Raising a lower bound for paired electrons, a few operators at a time: the valence electrons of BeCl⁺ at 2.15 Å

BeCl⁺, with its nuclei 2.15 Å apart along z. We keep 8 electrons in 8 localized RHF/cc-pVDZ orbitals, and freeze the other 12. Filled in the mean field: 1 = σ(Be–Cl), 2 = s(Cl), 3 = px(Cl), 4 = py(Cl). Empty: 5 = sp(Be), 6 = px(Be), 7 = py(Be), 8 = σ*(Be–Cl).

We keep only the states in which every orbital is empty or holds a pair (seniority zero), so that each orbital is a pseudospin. Let b_p remove the pair from orbital p, and n_p = b_p†b_p. Operators on different orbitals commute, b_p b_p = 0 and b_p b_p† = 1 − n_p. Then H = Σ ε_p n_p + Σ_(p<q) [V_pq n_p n_q + K_pq (b_p†b_q + b_q†b_p)], where ε is the energy of a pair, V the repulsion of two pairs and K the exchange integral. It is defined by these rounded values, in millihartree, and any others are zero.
ε1 = −7038, ε2 = −8032, ε3 = −7017, ε4 = −7017, ε5 = −3214, ε6 = −3838, ε7 = −3838, ε8 = −5419
V12 = 1531, V13 = 1619, V14 = 1619, V15 = 973, V16 = 1174, V17 = 1174, V18 = 1522, V23 = 1827, V24 = 1827, V25 = 659, V26 = 839, V27 = 839, V28 = 1349, V34 = 1755, V35 = 733, V36 = 904, V37 = 912, V38 = 1405, V45 = 733, V46 = 912, V47 = 904, V48 = 1405, V56 = 1261, V57 = 1261, V58 = 1027, V67 = 1253, V68 = 1151, V78 = 1151
K12 = 29, K13 = 38, K14 = 38, K15 = 11, K16 = 19, K17 = 19, K18 = 98, K23 = 94, K24 = 94, K25 = 4, K26 = 9, K27 = 9, K28 = 41, K34 = 27, K35 = 1, K36 = 23, K37 = 2, K38 = 16, K45 = 1, K46 = 2, K47 = 23, K48 = 16, K56 = 36, K57 = 36, K58 = 6, K67 = 18, K68 = 39, K78 = 39

E₀ is the lowest energy of this H for 4 pairs. Leaving out states can only raise the energy, so a lower bound for this H is not one for the whole active space. ⟨H⟩ is linear in the moments, the expectation values of normal-ordered products. As H is real, we can take the state to be real, so that a product and its adjoint have the same moment. Minimizing ⟨H⟩ over all values of the moments that meet a chosen set of necessary conditions is a semidefinite program, and gives a lower bound (the moment or sum-of-squares hierarchy, or bootstrap).

The conditions that we impose are:
- Products of occupations have the moments of some probability distribution over determinants with 4 pairs. Any other moment has the box bounds ±0.5.
- The square O†O has ⟨O†O⟩ ≥ 0 for every real combination O of the operators in a chosen basis, so that their moment matrix ⟨A†B⟩ is positive semidefinite. The basis can hold products of b, b† and n on up to two orbitals. The matrix has a block for each change in the number of pairs: b (with nb), b† (with nb†), b†b (with 1, n and nn), bb and b†b†. A moment enters the program when it first appears in H or in a condition, so a larger basis can bring new unknowns. So we test a candidate on the known part of its matrix, leaving out the operators whose products with it are new moments.

This H is small enough to diagonalize, so we do that first. To make a trial state, we take the main kets of the exact lowest state, and optimize and round their amplitudes. This trial state, which we don't normalize, gives an upper bound. Its kets list the orbitals that hold a pair.
ψ = 500|1 2 3 4⟩ − 47|2 3 4 8⟩ − 12|1 2 4 6⟩ − 12|1 2 3 7⟩ − 10|1 3 4 8⟩ − 7|1 2 3 8⟩ − 7|1 2 4 8⟩ − 6|2 3 4 6⟩ − 6|2 3 4 7⟩ − 4|2 3 4 5⟩ − |1 3 4 6⟩ − |1 3 4 7⟩
Its energy is U ≈ −18938.113, and its correlation energy, counted from its first ket, is 12.1. The orbitals hold 1.98, 2.00, 2.00, 2.00, 0.00, 0.00, 0.00 and 0.02 electrons. By the gap we mean U minus the lower bound, and by a gain or loss a rise or fall of the lower bound. We also use E₀ to judge our progress and decide when to stop.

We start with an empty basis. The bound is then −19714.

At each step we look for single operators or small groups that would rule out the current minimizer, and shortlist them, mainly by cheap estimates that use ψ. We try each candidate by solving again, and keep the one that raises the bound most per operator. Those that we show or work through are picked afterwards: the winner, and a sample that favours large gains and violations. Choices are made before rounding, and ties or very near ties are broken arbitrarily. Gains, losses and computed bounds follow from the rounded gaps, so a very small gain or loss shows as zero. Moments, matrix entries, weights and other diagnostics are each rounded from unrounded values, so they can disagree in the last digits, or show as zero when small. Numbers are computed in floating point unless they are called proved. Proved bounds are rounded outwards, and the windows between them come from the printed numbers, as do percentages. By the minimizer we mean the optimal moments, taken near their analytic centre if they aren't unique.

The dual solution is a certificate: it writes ⟨H⟩ as the bound plus nonnegative terms, such as weighted squares. A term's slack is its value in ψ, so the slacks add up to the gap and show where the bound, or ψ, falls short. In a tight certificate, an operator's square can therefore have a large weight only if the operator nearly annihilates ψ. A certificate's split into squares isn't unique, so squares that we quote in different places can come from different splits.

Step 1. The gap is 776. We try 13 candidates, and show 10.
Terms with most slack, taking at most one from each block: 188(0.5 + ⟨b2†b3⟩) has 94; 188(0.5 + ⟨b2†b4⟩) has 94.
(a) The minimizer has ⟨b6†b7⟩ = −0.5 (0.00 in ψ; coefficient 36 in ⟨H⟩, counting every term with this moment), ⟨b5†b6⟩ = −0.5 (0.00 in ψ; coefficient 72 in ⟨H⟩), ⟨b5†b7⟩ = −0.5 (0.00 in ψ; coefficient 72 in ⟨H⟩), ⟨n5⟩ = 0, ⟨n6⟩ = 0 and ⟨n7⟩ = 0. For O = b5 + b6 + b7,
⟨O†O⟩ = ⟨n5⟩ + ⟨n6⟩ + ⟨n7⟩ + 2⟨b5†b6⟩ + 2⟨b5†b7⟩ + 2⟨b6†b7⟩ = 0.00 + 0.00 + 0.00 − 1.00 − 1.00 − 1.00 = −3.00, against less than 0.01 in ψ.
Adding b5, b6 and b7 would constrain ⟨b5†b6⟩, ⟨b5†b7⟩ and ⟨b6†b7⟩, whose box-bound terms have slack 36 + 36 + 18 = 90. They gain 90.
(b) The minimizer has ⟨b1†b2⟩ = −0.5 (0.00 in ψ; coefficient 58 in ⟨H⟩), ⟨b1†b3⟩ = −0.5 (0.00 in ψ; coefficient 76 in ⟨H⟩), ⟨b2†b3⟩ = −0.5 (0.00 in ψ; coefficient 188 in ⟨H⟩), ⟨n1⟩ = 1, ⟨n2⟩ = 1 and ⟨n3⟩ = 1. For O = b1† + b2† + b3†,
⟨O†O⟩ = [1 − ⟨n1⟩] + [1 − ⟨n2⟩] + [1 − ⟨n3⟩] + 2⟨b1†b2⟩ + 2⟨b1†b3⟩ + 2⟨b2†b3⟩ = 0.00 + 0.00 + 0.00 − 1.00 − 1.00 − 1.00 = −3.00, against 0.02 in ψ.
Adding b1†, b2† and b3† would constrain ⟨b2†b3⟩, ⟨b1†b3⟩ and ⟨b1†b2⟩, whose box-bound terms have slack 94 + 38 + 29 = 161. They gain 161.
(c) The minimizer has ⟨b1†b8⟩ = −0.5 (−0.09 in ψ; coefficient 196 in ⟨H⟩), ⟨n8⟩ = 0 and ⟨n1n8⟩ = 0. For O = b1†b8 + 0.4 n1,
⟨O†O⟩ = [⟨n8⟩ − ⟨n1n8⟩] + 0.16⟨n1⟩ + 0.8⟨b1†b8⟩ = 0.00 + 0.16 − 0.40 = −0.24, against 0.093 in ψ.
Adding n1 and b1†b8 would constrain ⟨b1†b8⟩, whose box-bound term has slack 80. They gain 89.
Gains from other candidates: b5, b7 and b8 → 81; b6, b7 and b8 → 96; b1†, b2† and b4† → 161; b2† and n2b3† → 94; b2† and n2b4† → 94; b3† and n3b2† → 94; b4† and n4b2† → 94.
We keep b1†, b2† and b3†.

In tables, O combines the new operators, and perhaps some already in the basis, so that its square has a negative average at the minimizer.

Step 2. The gap is 615. We try 27 candidates, and show 10.
The off-diagonal moments that lower the minimizer's energy most, relative to ψ, are ⟨b2†b4⟩ = −0.5 (0.00 in ψ; coefficient 188 in ⟨H⟩), ⟨b1†b8⟩ = −0.5 (−0.09 in ψ; coefficient 196 in ⟨H⟩), ⟨b2†b8⟩ = −0.5 (−0.02 in ψ; coefficient 82 in ⟨H⟩) and ⟨b6†b8⟩ = −0.5 (0.00 in ψ; coefficient 78 in ⟨H⟩).
The minimizer has ⟨b2†b8⟩ = −0.5 (−0.02 in ψ; coefficient 82 in ⟨H⟩), ⟨b1†b8⟩ = −0.5 (−0.09 in ψ; coefficient 196 in ⟨H⟩), ⟨n1⟩ = 1, ⟨n2⟩ = 1, ⟨n8⟩ = 0 and ⟨b1†b2⟩ = 0. For O = b1† + b2† + 0.7 b8†,
⟨O†O⟩ = [1 − ⟨n1⟩] + [1 − ⟨n2⟩] + 0.49[1 − ⟨n8⟩] + 2⟨b1†b2⟩ + 1.4⟨b1†b8⟩ + 1.4⟨b2†b8⟩ = 0.00 + 0.00 + 0.49 + 0.00 − 0.70 − 0.70 = −0.91, against 0.34 in ψ.
Adding b8† would constrain ⟨b1†b8⟩, ⟨b2†b8⟩ and ⟨b3†b8⟩, whose box-bound terms have slack 80 + 39 + 16 = 135. It gains 145.
Other candidates:
add | O | ⟨O†O⟩ | in ψ | gain
n1, b1†b8 | b1†b8 + 0.4 n1 | −0.24 | 0.093 | 89
b1, b6, b8 | b6 + b8 + 0.6 b1 | −1.8 | 0.24 | 141
b4† | b1† + b4† | −1.0 | 0.01 | 159
b4†, b6†, b8† | b1† + b4† + 0.6 b6† + 0.6 b8† | −3.0 | 0.59 | 374
b4†, b7†, b8† | b1† + b4† + 0.6 b7† + 0.6 b8† | −3.0 | 0.56 | 374
b6†, b8† | b1† + b2† + 0.8 b6† + 0.8 b8† | −2.6 | 1.1 | 197
n1b5† | b1† + 0.4 n1b5† | −0.24 | 0.16 | 11
n2b5† | b2† + 0.4 n2b5† | −0.24 | 0.16 | 4
n3b7† | b3† + 0.4 n3b7† | −0.24 | 0.16 | 2
We keep b4†.

Step 3. The gap is 456. We try 26 candidates, and show 10.
Terms with most slack: 196(0.5 + ⟨b1†b8⟩) has 80; 82(0.5 + ⟨b2†b8⟩) has 39.
(a) The minimizer has ⟨b2†b8⟩ = −0.5 (−0.02 in ψ; coefficient 82 in ⟨H⟩), ⟨b1†b8⟩ = −0.5 (−0.09 in ψ; coefficient 196 in ⟨H⟩), ⟨n1⟩ = 1, ⟨n2⟩ = 1, ⟨n8⟩ = 0 and ⟨b1†b2⟩ = 0. For O = b1† + b2† + 0.7 b8†,
⟨O†O⟩ = [1 − ⟨n1⟩] + [1 − ⟨n2⟩] + 0.49[1 − ⟨n8⟩] + 2⟨b1†b2⟩ + 1.4⟨b1†b8⟩ + 1.4⟨b2†b8⟩ = 0.00 + 0.00 + 0.49 + 0.00 − 0.70 − 0.70 = −0.91, against 0.34 in ψ.
Adding b8† would constrain ⟨b1†b8⟩, ⟨b2†b8⟩, ⟨b3†b8⟩ and ⟨b4†b8⟩, whose box-bound terms have slack 80 + 39 + 16 + 16 = 151. It gains 161.
(b) The minimizer has ⟨b6†b8⟩ = −0.5 (0.00 in ψ; coefficient 78 in ⟨H⟩), ⟨b1†b6⟩ = −0.5 (−0.01 in ψ; coefficient 38 in ⟨H⟩) and ⟨n6⟩ = 0. For O = b6 + b8 + 0.6 b1,
⟨O†O⟩ = ⟨n6⟩ + ⟨n8⟩ + 0.36⟨n1⟩ + 2⟨b6†b8⟩ + 1.2⟨b1†b6⟩ + 1.2⟨b1†b8⟩ = 0.00 + 0.00 + 0.36 − 1.00 − 0.60 − 0.60 = −1.84, against 0.24 in ψ.
Adding b1, b6 and b8 would constrain ⟨b1†b8⟩, ⟨b6†b8⟩ and ⟨b1†b6⟩, whose box-bound terms have slack 80 + 39 + 19 = 138. They gain 141.
Gains from other candidates: n1 and b1†b8 → 89; b5†, b7† and b8† → 233; b6† → 52; b6†, b7† and b8† → 270; b6† and b8† → 215; n1b5† → 11; n3b6† → 22; n4b6† → 2.
We keep b8†. To see why b1† and b8† go together, note that b1†|2 3 4 8⟩ = b8†|1 2 3 4⟩. These kets have amplitudes −47 and 500 in ψ, so they cancel in b1† + 0.094 b8†. Its square averages to 0.00036 in ψ, against 0.0091 for b1† alone. The new certificate has b8† in the square of b1† + 0.42 b2† + 0.16 b3† + 0.11 b8† + …, with weight 910, and its cross terms with b8† supply all of the coefficient 196 of ⟨b1†b8⟩ in ⟨H⟩.

Step 4. The gap is 295.4. We try 24 candidates, and show 11.
Terms with most slack: 78(0.5 + ⟨b6†b8⟩) has 39; 78(0.5 + ⟨b7†b8⟩) has 39; 72(0.5 + ⟨b5†b6⟩) has 36.
(a) The minimizer has ⟨b7†b8⟩ = −0.5 (0.00 in ψ; coefficient 78 in ⟨H⟩), ⟨b5†b8⟩ = −0.5 (0.00 in ψ; coefficient 12 in ⟨H⟩), ⟨b5†b7⟩ = −0.5 (0.00 in ψ; coefficient 72 in ⟨H⟩), ⟨n5⟩ = 0, ⟨n7⟩ = 0 and ⟨n8⟩ = 0.01. For O = b5 + b7 + b8,
⟨O†O⟩ = ⟨n5⟩ + ⟨n7⟩ + ⟨n8⟩ + 2⟨b5†b7⟩ + 2⟨b5†b8⟩ + 2⟨b7†b8⟩ = 0.00 + 0.00 + 0.01 − 1.00 − 1.00 − 1.00 = −2.99, against 0.01 in ψ.
Adding b5, b7 and b8 would constrain ⟨b7†b8⟩, ⟨b5†b7⟩ and ⟨b5†b8⟩, whose box-bound terms have slack 39 + 36 + 6 = 81. They gain 80.8.
(b) The minimizer has ⟨b3†b7⟩ = −0.5 (0.00 in ψ; coefficient 4 in ⟨H⟩) and ⟨b4†b6⟩ = −0.5 (0.00 in ψ; coefficient 4 in ⟨H⟩). For A = b3†, B = b4†, C = b6† and D = b7†,
⟨A†A⟩ = 1 − ⟨n3⟩ = 0.00
⟨A†B⟩ = ⟨b3†b4⟩ = 0.00, ⟨B†B⟩ = 1 − ⟨n4⟩ = 0.00
⟨A†C⟩ = ⟨b3†b6⟩ = −0.5, ⟨B†C⟩ = ⟨b4†b6⟩ = −0.5, ⟨C†C⟩ = 1 − ⟨n6⟩ = 1
⟨A†D⟩ = ⟨b3†b7⟩ = −0.5, ⟨B†D⟩ = ⟨b4†b7⟩ = −0.5, ⟨C†D⟩ = ⟨b6†b7⟩ = −0.5, ⟨D†D⟩ = 1 − ⟨n7⟩ = 1
So O = A + B + 0.8C + 0.8D has ⟨O†O⟩ = −2.6, against 1.2 in ψ.
Adding b6† and b7† would constrain ⟨b6†b8⟩, ⟨b7†b8⟩, ⟨b3†b6⟩, ⟨b4†b7⟩ and 7 more, whose box-bound terms have slack 39 + 39 + 22 + 22 + 77 = 199. They gain 109.0, and separately they gain 54.2 and 54.2.
Gains from other candidates: b8†b6 and n8 → 38.8; b5, b6 and b7 → 90.0; b6, b7 and b8 → 95.7; b6† → 54.2; b7† → 54.2; n1b6† → 16.8; n4b5† → 0.9; n4b7† → 21.8; n8b6† → 30.0.
We keep b6† and b7†.

Step 5. The gap is 186.4. We try 29 candidates, and show 7.
Terms with most slack: the square of b8† + 0.98 b6† + 0.98 b7† + 0.2 b1† + … with weight 19 has 53; 72(0.5 + ⟨b5†b6⟩) has 36.
Off the diagonal, the energy is lowered most by ⟨b6†b8⟩ = −0.5 (0.00 in ψ; coefficient 78 in ⟨H⟩), ⟨b7†b8⟩ = −0.5 (0.00 in ψ; coefficient 78 in ⟨H⟩) and ⟨b5†b6⟩ = −0.5 (0.00 in ψ; coefficient 72 in ⟨H⟩).
add | O | ⟨O†O⟩ | in ψ | gain
b6†b5, n6 | b6†b5 + n6 | −1.0 | <0.01 | 36.0
b5, b6 | b5 + b6 | −1.0 | <0.01 | 36.0
b5, b6, b7 | b5 + b6 + b7 | −3.0 | <0.01 | 89.5
b5† | b5† + b6† + b7† + b8† | −2.0 | 4.0 | 34.0
n6b5† | n6b5† + 0.4 b6† | −0.24 | 0.16 | 29.9
n6b7† | n6b7† + 0.4 b6† | −0.24 | 0.16 | 15.0
n7b6† | n7b6† + 0.4 b7† | −0.24 | 0.16 | 15.0
We keep b5†.

Step 6. The gap is 152.4. We try 31 candidates, and show 7.
add | O | ⟨O†O⟩ | in ψ | gain
n5, b5†b6 | n5 + b5†b6 | −1.0 | <0.01 | 28.8
b7†b5, n7 | b7†b5 + n7 | −1.0 | <0.01 | 28.8
b5, b6 | b5 + b6 | −1.0 | <0.01 | 28.8
n5b6† | n5b6† + 0.4 b5† | −0.24 | 0.16 | 24.5
b5, b6, b7 | b5 + 0.9 b6 + 0.9 b7 | −2.3 | <0.01 | 73.5
n8b6† | n8b6† + 0.4 b8† | −0.23 | 0.17 | 22.4
n7b8† | n7b8† + 0.4 b7† | −0.24 | 0.16 | 24.1
We keep n5b6†.

Step 7. The gap is 127.9. We try 30 candidates, and show 11.
Terms with most slack: the square of b7† + 0.92 b6† + 0.91 b8† + 0.52 b1† + … with weight 19 has 51; 61(0.5 + ⟨b5†b7⟩) has 30.
(a) The minimizer has ⟨b5†b7⟩ = −0.5 (0.00 in ψ; coefficient 72 in ⟨H⟩), ⟨n5⟩ = 0.01, ⟨n7⟩ = 0 and ⟨n5n7⟩ = 0. For O = b7†b5 + n7,
⟨O†O⟩ = [⟨n5⟩ − ⟨n5n7⟩] + ⟨n7⟩ + 2⟨b5†b7⟩ = 0.01 + 0.00 − 1.00 = −0.99, against less than 0.01 in ψ.
Adding b7†b5 and n7 would constrain ⟨b5†b7⟩, whose box-bound term has slack 30. They gain 30.8.
(b) For O = n5 + b5†b7,
⟨O†O⟩ = ⟨n5⟩ + [⟨n7⟩ − ⟨n5n7⟩] + 2⟨b5†b7⟩ = 0.01 + 0.00 − 1.00 = −0.99, against less than 0.01 in ψ.
Adding n5 and b5†b7 would constrain ⟨b5†b7⟩, whose box-bound term has slack 30. They gain 30.8.
(c) For O = n7b5† + 0.4 b7†,
⟨O†O⟩ = [⟨n7⟩ − ⟨n5n7⟩] + 0.16[1 − ⟨n7⟩] + 0.8⟨b5†b7⟩ = 0.00 + 0.16 − 0.40 = −0.24, against 0.16 in ψ.
Adding n7b5† would bring in 6 new moments, and constrain ⟨b5†b7⟩, whose box-bound term has slack 30. It gains 28.2.
Gains from other candidates: b6, b7 and b8 → 80.9; n5b7† → 23.8; n6b7† → 10.0; n7b6† → 9.4; n6b8† → 25.7; n6b8† and n8b6† → 29.6; n8b6† → 24.4; n7b8† → 24.6.
We keep n7b5†.

Step 8. The gap is 99.7. We try 30 candidates, and show 10.
Off the diagonal, the energy is lowered most by ⟨b6†b8⟩ = −0.5 (0.00 in ψ; coefficient 78 in ⟨H⟩), ⟨b7†b8⟩ = −0.5 (0.00 in ψ; coefficient 78 in ⟨H⟩), ⟨b6†b7⟩ = −0.46 (0.00 in ψ; coefficient 36 in ⟨H⟩) and ⟨b5†b6⟩ = −0.08 (0.00 in ψ; coefficient 72 in ⟨H⟩).
add | O | ⟨O†O⟩ | in ψ | gain
b5†b6, b5†b8 | b5†b6 + b5†b8 | −1.0 | 0.01 | 31.4
b6, b7, b8 | b6 + b7 + b8 | −2.9 | 0.02 | 83.6
b6, b8 | b6 + b8 | −1.0 | 0.01 | 31.3
n5b8† | n7b5† − n5b8† | −0.13 | 0.001 | 2.7
n7b6† | n7b6† + 0.4 b7† | −0.20 | 0.16 | 10.9
n6b8† | n6b8† + 0.4 b6† | −0.24 | 0.16 | 28.6
n6b8†, n8b6† | n6b8† + n8b6† | −1.0 | 0.01 | 32.1
n8b6† | n8b6† + 0.4 b8† | −0.24 | 0.17 | 27.0
n7b8† | n7b8† + 0.4 b7† | −0.23 | 0.16 | 24.6
n8b7† | n8b7† + 0.4 b8† | −0.24 | 0.17 | 27.6
We keep n6b8†. The new certificate has n6b8† in the square of n6b8† + 0.09 b6† − 0.05 n5b6†, with weight 398, and its cross terms with n6b8† supply 71 of the coefficient 78 of ⟨b6†b8⟩ in ⟨H⟩.

Step 9. The gap is 71.1. We try 29 candidates, and show 12.
Terms with most slack: 71(0.5 + ⟨b7†b8⟩) has 36; 31(0.5 + ⟨b6†b7⟩) has 16.
(a) The minimizer has ⟨b7†b8⟩ = −0.5 (0.00 in ψ; coefficient 78 in ⟨H⟩), ⟨n8⟩ = 0 and ⟨n7n8⟩ = 0. For O = n8b7† + 0.4 b8†,
⟨O†O⟩ = [⟨n8⟩ − ⟨n7n8⟩] + 0.16[1 − ⟨n8⟩] + 0.8⟨b7†b8⟩ = 0.00 + 0.16 − 0.40 = −0.24, against 0.17 in ψ.
Adding n8b7† would bring in 7 new moments, and constrain ⟨b7†b8⟩, whose box-bound term has slack 36. It gains 32.9.
(b) The minimizer has ⟨n7⟩ = 0.01, ⟨n6n7⟩ = 0, ⟨n6n8⟩ = 0 and ⟨n6b7†b8⟩ = 0.05. For O = b6†b7 + b6†b8,
⟨O†O⟩ = [⟨n7⟩ − ⟨n6n7⟩] + [⟨n8⟩ − ⟨n6n8⟩] + 2[⟨b7†b8⟩ − ⟨n6b7†b8⟩] = 0.01 + 0.00 − 1.10 = −1.09, against 0.01 in ψ.
Adding b6†b7 and b6†b8 would constrain ⟨b7†b8⟩, whose box-bound term has slack 36. They gain 35.7.
Gains from other candidates: n6, b6†b7 and b6†b8 → 52.0; b8†b7 and n8 → 35.6; b6, b7 and b8 → 55.8; b7 and b8 → 35.6; n5b7† → 2.8; n5b8† and n8b5† → 4.4; n6b7† → 13.5; n7b6† → 16.2; n8b6† → 3.5; n7b8† → 28.4.
We keep n8b7†.

Step 10. The gap is 38.2. We try 31 candidates, and show 8.
Off the diagonal, the energy is lowered most by ⟨b6†b7⟩ = −0.5 (0.00 in ψ; coefficient 36 in ⟨H⟩), ⟨b7†b8⟩ = −0.08 (0.00 in ψ; coefficient 78 in ⟨H⟩), ⟨b1†b8⟩ = −0.124 (−0.093 in ψ; coefficient 196 in ⟨H⟩) and ⟨b5†b8⟩ = −0.5 (0.00 in ψ; coefficient 12 in ⟨H⟩).
add | O | ⟨O†O⟩ | in ψ | gain
n6, b6†b7 | n6 + b6†b7 | −1.0 | <0.01 | 15.5
b8†b6, b8†b7 | b8†b6 + b8†b7 | −1.0 | <0.01 | 15.0
b6, b7 | b6 + b7 | −1.0 | <0.01 | 15.5
n8b5† | n8b5† + 0.4 b8† | −0.23 | 0.17 | 2.6
n6b7† | n6b7† + 0.4 b6† | −0.23 | 0.16 | 14.7
n6b7†, n7b6† | n6b7† + n7b6† | −1.0 | <0.01 | 15.6
n7b6† | n7b6† + 0.4 b7† | −0.23 | 0.16 | 14.8
n7b8† | n7b8† + n8b7† | −0.14 | 0.013 | 3.6
We keep n7b6†.

If a square averages to −v at the minimizer, forcing it up to zero should raise the bound by about kv²/2, where k is its stiffness. A new operator often gains more than that, since it allows other squares too. One extra solve gives the stiffness of every square: 1/k = gᵀ(∇²Φ)⁻¹g, where g is the gradient of that average with respect to the independent moments, and Φ = −μ Σ log det is the interior-point solver's barrier, summed over the blocks and scalar inequalities, at the central path's point with μ = gap/200. These estimates can be a poor guide, so we leave them out at steps where box bounds account for much of the gap, and out of a step's table, or its set of worked examples, if that has an estimate far above the gap.

Step 11. The gap is 23.35. We try 31 candidates, and show 11.
Terms with most slack: the square of n8b7† + 0.68 b1† + 0.58 n5b6† + 0.24 b8† + … with weight 205 has 11.
(a) The minimizer has ⟨b5†b6⟩ = −0.049 (0.00 in ψ; coefficient 72 in ⟨H⟩), ⟨n5⟩ = 0.00, ⟨n6⟩ = 0.01 and ⟨n5n6⟩ = 0. For O = n5b6† + n6b5†,
⟨O†O⟩ = [⟨n5⟩ − ⟨n5n6⟩] + [⟨n6⟩ − ⟨n5n6⟩] + 2⟨b5†b6⟩ = 0.000 + 0.010 − 0.098 = −0.088, against 0.0010 in ψ.
Adding n6b5† would bring in 6 new moments, and give the enlarged matrix the lowest eigenvalue −0.046, whose eigenvector's square has stiffness 1400, which suggests a gain of 1.5. It gains 1.66.
(b) The minimizer has ⟨b5†b8⟩ = −0.5 (0.00 in ψ; coefficient 12 in ⟨H⟩), ⟨n8⟩ = 0.01 and ⟨n5n8⟩ = 0. For O = b8†b5 + n8,
⟨O†O⟩ = [⟨n5⟩ − ⟨n5n8⟩] + ⟨n8⟩ + 2⟨b5†b8⟩ = 0.00 + 0.01 − 1.00 = −0.99, against 0.01 in ψ.
Adding b8†b5 and n8 would give eigenvalue −0.49 and stiffness 72, so we expect 8.6. They gain 2.65.
(c) The minimizer has ⟨b7†b8⟩ = −0.078 (0.00 in ψ; coefficient 78 in ⟨H⟩), ⟨n7⟩ = 0.01 and ⟨n7n8⟩ = 0. For O = n7b8† + n8b7†,
⟨O†O⟩ = [⟨n7⟩ − ⟨n7n8⟩] + [⟨n8⟩ − ⟨n7n8⟩] + 2⟨b7†b8⟩ = 0.010 + 0.010 − 0.156 = −0.136, against 0.013 in ψ.
Adding n7b8† would bring in 5 new moments, and give eigenvalue −0.077 and stiffness 1100, so we expect 3.3. It gains 3.45.
Gains from other candidates: b6†b5 and b6†b8 → 2.66; n6, b6†b7 and b6†b8 → 8.06; b5 and b8 → 2.65; n8b1† → 2.47; n5b8† → 2.62; n5b8† and n8b5† → 2.72; n6b7† → 0.75; n8b6† → 3.06.
We keep n7b8†. The new certificate has n7b8† in the square of n8b7† + 0.2 n7b8† + 0.15 n7b5† + 0.07 n7b6† + …, with weight 179, and its cross terms with n7b8† supply 72 of the coefficient 78 of ⟨b7†b8⟩ in ⟨H⟩.

Step 12. The gap is 19.90. We try 31 candidates, and show 12.
(a) The minimizer has ⟨b5†b7⟩ = −0.09 (0.00 in ψ; coefficient 72 in ⟨H⟩), ⟨n5⟩ = 0.00, ⟨n7⟩ = 0.01 and ⟨n5n7⟩ = 0. For O = n5b7† + n7b5†,
⟨O†O⟩ = [⟨n5⟩ − ⟨n5n7⟩] + [⟨n7⟩ − ⟨n5n7⟩] + 2⟨b5†b7⟩ = 0.000 + 0.010 − 0.180 = −0.170, against 0.001 in ψ.
Adding n5b7† would bring in 6 new moments, and give eigenvalue −0.095 and stiffness 990, so we expect 4.5. It gains 3.46.
(b) The minimizer has ⟨b5†b8⟩ = −0.5 (0.00 in ψ; coefficient 12 in ⟨H⟩), ⟨n8⟩ = 0.00, ⟨n5n6⟩ = 0, ⟨n6n8⟩ = 0 and ⟨n6b5†b8⟩ = 0.00. For O = b6†b5 + b6†b8,
⟨O†O⟩ = [⟨n5⟩ − ⟨n5n6⟩] + [⟨n8⟩ − ⟨n6n8⟩] + 2[⟨b5†b8⟩ − ⟨n6b5†b8⟩] = 0.00 + 0.00 − 1.00 = −1.00, against 0.01 in ψ.
Adding b6†b5 and b6†b8 would give eigenvalue −0.50 and stiffness 260, so we expect 33, except that a gain can't exceed the gap. They gain 3.69.
(c) The minimizer has ⟨n8⟩ = 0.000 (0.010 in ψ), ⟨b1†b8⟩ = −0.13 (−0.09 in ψ; coefficient 196 in ⟨H⟩) and ⟨n1n8⟩ = 0.000. For O = n8b1† + 0.1 b8†,
⟨O†O⟩ = [⟨n8⟩ − ⟨n1n8⟩] + 0.01[1 − ⟨n8⟩] + 0.2⟨b1†b8⟩ = 0.0000 + 0.0100 − 0.0260 = −0.0160, against 0.0001 in ψ.
Adding n8b1† would bring in 8 new moments, and give eigenvalue −0.026 and stiffness 12000, so we expect 4.1. It gains 4.76.
Gains from other candidates: n5 and b5†b8 → 3.68; b5 and b8 → 3.68; n5b1† → 1.04; n6b1† → 0.23; n7b4† → 0.06; n5b8† → 3.66; n5b8† and n8b5† → 3.70; n6b7† → 0.78; n8b6† → 3.46.
We keep n8b1†. Note that n8b1†|2 3 4 8⟩ = b8†|1 2 3 4⟩. These kets have amplitudes −47 and 500 in ψ, so they cancel in n8b1† + 0.094 b8†. Its square averages to 0.000013 in ψ, against 0.0087 for n8b1† alone. The new certificate has n8b1† in the square of n8b1† − 0.24 n6b8† + 0.09 b8† + 0.08 n7b8† + …, with weight 472, and its cross terms with n8b1† supply 85 of the coefficient 196 of ⟨b1†b8⟩ in ⟨H⟩.

Step 13. The gap is 15.14. We try 28 candidates, and show 9.
Terms with most slack: the square of n7b5† + 0.52 n7b6† + 0.48 b1† + 0.43 n6b8† + … with weight 250 has 4.5; 7.4(0.5 + ⟨b5†b8⟩) has 3.7.
(a) The minimizer has ⟨b5†b8⟩ = −0.5 (0.00 in ψ; coefficient 12 in ⟨H⟩), ⟨n5⟩ = 0.00, ⟨n8⟩ = 0.01 and ⟨n5n8⟩ = 0. For O = n5b8† + n8b5†,
⟨O†O⟩ = [⟨n5⟩ − ⟨n5n8⟩] + [⟨n8⟩ − ⟨n5n8⟩] + 2⟨b5†b8⟩ = 0.00 + 0.01 − 1.00 = −0.99, against 0.01 in ψ.
Adding n5b8† and n8b5† would bring in 10 new moments. They gain 4.27, and separately they gain 4.27 and 3.39.
(b) For O = b5 + b8,
⟨O†O⟩ = ⟨n5⟩ + ⟨n8⟩ + 2⟨b5†b8⟩ = 0.00 + 0.01 − 1.00 = −0.99, against 0.01 in ψ.
Adding b5 and b8 gains 4.19.
(c) For O = n5b8† + 0.4 b5†,
⟨O†O⟩ = [⟨n5⟩ − ⟨n5n8⟩] + 0.16[1 − ⟨n5⟩] + 0.8⟨b5†b8⟩ = 0.00 + 0.16 − 0.40 = −0.24, against 0.16 in ψ.
Adding n5b8† would bring in 5 new moments. It gains 4.27.
Gains from other candidates: b6†b5 and b6†b8 → 4.22; b8†b5 and n8 → 4.19; n6b5† → 1.37; n5b7† → 2.64; n8b5† → 3.39; n8b6† → 2.17.
We keep n5b8†.

Step 14. The gap is 10.87. We try 25 candidates, and show 10.
(a) The minimizer has ⟨b5†b7⟩ = −0.07 (0.00 in ψ; coefficient 72 in ⟨H⟩), ⟨b5†b6⟩ = −0.05 (0.00 in ψ; coefficient 72 in ⟨H⟩), ⟨b6†b7⟩ = −0.04 (0.00 in ψ; coefficient 36 in ⟨H⟩), ⟨n5⟩ = 0.00, ⟨n6⟩ = 0.00 and ⟨n7⟩ = 0.01. For O = b5 + 0.9 b6 + 0.9 b7,
⟨O†O⟩ = ⟨n5⟩ + 0.81⟨n6⟩ + 0.81⟨n7⟩ + 1.8⟨b5†b6⟩ + 1.8⟨b5†b7⟩ + 1.62⟨b6†b7⟩ = 0.00 + 0.00 + 0.01 − 0.09 − 0.13 − 0.06 = −0.27, against 0.002 in ψ.
Adding b5, b6 and b7 would give eigenvalue −0.10 and stiffness 1400, so we expect 7.0. They gain 5.85.
(b) The minimizer has ⟨b5†b7⟩ = −0.067 (0.00 in ψ; coefficient 72 in ⟨H⟩) and ⟨n5n7⟩ = 0. For O = n5b7† + n7b5†,
⟨O†O⟩ = [⟨n5⟩ − ⟨n5n7⟩] + [⟨n7⟩ − ⟨n5n7⟩] + 2⟨b5†b7⟩ = 0.000 + 0.010 − 0.134 = −0.124, against 0.001 in ψ.
Adding n5b7† would bring in 6 new moments, and give eigenvalue −0.070 and stiffness 1300, so we expect 3.2. It gains 2.57.
Gains from other candidates: b7†b5, b7†b6 and n7 → 5.84; b5 and b7 → 2.57; n6b3† → 0.06; n7b3† → 0.04; n8b3† → 0.85; n7b4† → 0.05; n6b7† → 0.64; n8b6† → 2.11.
We keep n5b7†. The new certificate has n5b7† in the square of n7b5† + 0.73 n5b7† − 0.42 n7b6† + 0.41 n5b6† + …, with weight 47, and its cross terms with n5b7† supply 70 of the coefficient 72 of ⟨b5†b7⟩ in ⟨H⟩.

Step 15. The gap is 8.30. We try 27 candidates, and show 9.
Terms with most slack: the square of n6b8† + 0.36 b1† + 0.36 b3† − 0.13 n5b6† + … with weight 426 has 3.4.
(a) The minimizer has ⟨n6b3†b8⟩ = 0.004 (0.000 in ψ; coefficient 0 in ⟨H⟩). For A = n8b3† and B = n6b8†,
⟨A†A⟩ = ⟨n8⟩ − ⟨n3n8⟩ = 0
⟨A†B⟩ = ⟨n6b3†b8⟩ = 0.0040, ⟨B†B⟩ = ⟨n6⟩ − ⟨n6n8⟩ = 0.005
So O = A − 0.6B has ⟨O†O⟩ = −0.0030, against 0.00045 in ψ.
Adding n8b3† would bring in 8 new moments, and give eigenvalue −0.0038 and stiffness 93000, so we expect 0.67. It gains 0.72.
(b) The minimizer has ⟨b6†b8⟩ = −0.07 (0.00 in ψ; coefficient 78 in ⟨H⟩), ⟨b6†b7⟩ = −0.04 (0.00 in ψ; coefficient 36 in ⟨H⟩), ⟨n6⟩ = 0.00, ⟨n7⟩ = 0.00, ⟨n8⟩ = 0.01 and ⟨b7†b8⟩ = 0.00. For O = b6 + 0.8 b8 + 0.6 b7,
⟨O†O⟩ = ⟨n6⟩ + 0.64⟨n8⟩ + 0.36⟨n7⟩ + 1.6⟨b6†b8⟩ + 1.2⟨b6†b7⟩ + 0.96⟨b7†b8⟩ = 0.000 + 0.006 + 0.000 − 0.112 − 0.048 + 0.000 = −0.154, against 0.011 in ψ.
Adding b6, b7 and b8 would give eigenvalue −0.075 and stiffness 1800, so we expect 5.1. They gain 3.58.
(c) The minimizer has ⟨b6†b8⟩ = −0.067 (0.00 in ψ; coefficient 78 in ⟨H⟩) and ⟨n6n8⟩ = 0. For O = n6b8† + n8b6†,
⟨O†O⟩ = [⟨n6⟩ − ⟨n6n8⟩] + [⟨n8⟩ − ⟨n6n8⟩] + 2⟨b6†b8⟩ = 0.000 + 0.010 − 0.134 = −0.124, against 0.013 in ψ.
Adding n8b6† would bring in 5 new moments, and give eigenvalue −0.068 and stiffness 1300, so we expect 3.0. It gains 2.43.
Gains from other candidates: b6†b5, n6 and b6†b8 → 5.51; b7†b6, n7 and b7†b8 → 3.58; n6b3† → 0.03; n7b4† → 0.12; n6b5† → 2.35; n6b7† → 0.91.
We keep n8b6†.

Step 16. The gap is 5.87. We try 26 candidates, and show 7.
Off the diagonal, the energy is lowered most by ⟨b5†b6⟩ = −0.07 (0.00 in ψ; coefficient 72 in ⟨H⟩), ⟨b6†b7⟩ = −0.05 (0.00 in ψ; coefficient 36 in ⟨H⟩), ⟨b3†b6⟩ = −0.049 (−0.024 in ψ; coefficient 46 in ⟨H⟩) and ⟨b4†b7⟩ = −0.049 (−0.024 in ψ; coefficient 46 in ⟨H⟩).
add | lowest eigenvector of the enlarged matrix | eigenvalue −v | eigenvector's square in ψ | k | kv²/2 | gain
n5, b5†b6 | 0.7 b5†b6 + 0.7 n5 | −0.068 | 0.0005 | 1900 | 4.4 | 3.02
b5, b6 | 0.7 b6 + 0.7 b5 | −0.068 | 0.0005 | 1900 | 4.4 | 3.02
n6b3† | 0.8 n6b3† + 0.5 b3† + 0.07 b6† + … | −0.0039 | 0.0012 | 43000 | 0.33 | 0.38
n7b4† | 0.8 n7b4† + 0.5 b4† + 0.07 b7† + … | −0.0038 | 0.0012 | 23000 | 0.17 | 0.04
n6b5† | 0.7 n6b5† + 0.7 n5b6† + 0.05 b5† + 0.05 b6† + … | −0.073 | 0.0052 | 1500 | 4.0 | 3.02
n8b5† | 0.8 n5b8† + 0.6 n8b5† + 0.1 n5b6† + 0.03 b1† + … | −0.0025 | 0.0047 | 390 | <0.01 | 0.00
n6b7† | 0.7 n6b7† + 0.7 n7b6† + 0.03 b6† + 0.04 b7† + … | −0.052 | 0.0034 | 1200 | 1.6 | 1.19
We keep n6b5†. The new certificate has n6b5† in the square of n6b5† + 0.68 n5b6† − 0.1 n7b6† + …, with weight 52, and its cross terms with n6b5† supply all of the coefficient 72 of ⟨b5†b6⟩ in ⟨H⟩.

Step 17. The gap is 2.853. We try 27 candidates, and show 8.
Terms with most slack: the square of n7b6† + 0.5 b1† + 0.45 b4† + 0.2 b2† + … with weight 223 has 1.6.
Off the diagonal, the energy is lowered most by ⟨b6†b7⟩ = −0.07 (0.00 in ψ; coefficient 36 in ⟨H⟩), ⟨b3†b6⟩ = −0.038 (−0.024 in ψ; coefficient 46 in ⟨H⟩) and ⟨b4†b7⟩ = −0.038 (−0.024 in ψ; coefficient 46 in ⟨H⟩).
add | eigenvector | −v | in ψ | k | kv²/2 | gain
b5†b6, b5†b7 | 0.7 b5†b6 + 0.7 b5†b7 | −0.063 | 0.0009 | 1600 | 3.2 | 1.684
n6, b6†b7 | 0.7 n6 + 0.7 b6†b7 | −0.063 | 0.0009 | 1600 | 3.2 | 1.688
b7†b6, n7 | 0.7 b7†b6 + 0.7 n7 | −0.063 | 0.0009 | 1600 | 3.2 | 1.688
b1, b7, b8 | 0.8 b8 + 0.6 b7 + 0.09 b1 | −0.0065 | 0.0011 | 59000 | 1.2 | 0.495
b6, b7 | 0.7 b6 + 0.7 b7 | −0.063 | 0.0009 | 1600 | 3.2 | 1.688
n6b4† | 0.8 n6b4† − 0.5 n7b6† + 0.4 b4† + … | −0.0014 | 0.00028 | 210000 | 0.21 | 0.142
n8b5† | 0.6 n8b5† + 0.6 n5b8† + 0.3 b1† + 0.3 n8b1† + … | −0.020 | 0.0051 | 620 | 0.12 | 0.091
n6b7† | 0.7 n6b7† + 0.7 n7b6† + 0.05 b7† + 0.04 b6† + … | −0.067 | 0.0050 | 1300 | 2.9 | 1.688
We keep n6b7†. The new certificate has n6b7† in the square of n6b7† + n7b6† + 0.77 n6b8† + 0.76 n7b8† + …, with weight 18, and its cross terms with n6b7† supply 35 of the coefficient 36 of ⟨b6†b7⟩ in ⟨H⟩.

With 20 operators added, the bound is −18939.278 and the gap is 1.165. We stop here to keep the program small.

Gains from completing one block: b†b → 1.127; b → 1.127; b† → 0.423; bb → 0.082; b†b† → 0.148.
Putting every allowed operator into the basis would leave a gap of 0.038.

To see which of the first 16 choices still matter, we take each out of the final basis in turn:
operators | gain when added | loss if removed now
b1†, b2†, b3† | 161 | 472
b4† | 159 | 200.1
b8† | 161 | 160.3
b6†, b7† | 109.0 | 103.6
b5† | 34.0 | 22.74
n5b6† | 24.5 | 4.40
n7b5† | 28.2 | 3.51
n6b8† | 28.6 | 8.96
n8b7† | 32.9 | 3.87
n7b6† | 14.8 | 1.688
n7b8† | 3.45 | 8.96
n8b1† | 4.76 | 0.351
n5b8† | 4.27 | 4.72
n5b7† | 2.57 | 4.40
n8b6† | 2.43 | 3.87
n6b5† | 3.02 | 3.51

The sum-of-squares certificate for the conditions that we chose, rounded to rational numbers and verified in exact arithmetic, proves E₀ ≥ −18939.278. These are some of its main squares:
weight | operator | slack
1756 | b2† + 0.05 b3† + 0.05 b4† + … | 0.02
859 | b1† + 0.1 b8† + 0.09 n5b8† − 0.04 n6b8† + … | 0.17
662 | b3† + 0.03 b6† + 0.03 b4† + … | 0.06
661 | b4† + 0.03 b7† + … | 0.06
218 | n5b8† − 0.33 n8b1† − 0.09 n6b8† − 0.09 n7b8† + … | 0.10
173 | n7b8† − 0.73 n6b8† + 0.21 n8b7† + 0.18 n8b1† + … | 0.47
Note that b3†|1 2 4 6⟩ = b6†|1 2 3 4⟩. These kets have amplitudes −12 and 500 in ψ, so they cancel in b3† + 0.024 b6†. Its square averages to 0.00020 in ψ, against 0.00076 for b3† alone.
Note that b4†|1 2 3 7⟩ = b7†|1 2 3 4⟩. These kets have amplitudes −12 and 500 in ψ, so they cancel in b4† + 0.024 b7†. Its square averages to 0.00020 in ψ, against 0.00076 for b4† alone.

With the trial state, we have proved −18939.278 ≤ E₀ ≤ −18938.112, a window of 1.166, or 10% of ψ's correlation energy. Our earlier diagonalization gave E₀ ≈ −18938.151, so the lower bound is off by 1.127 and the upper by 0.039.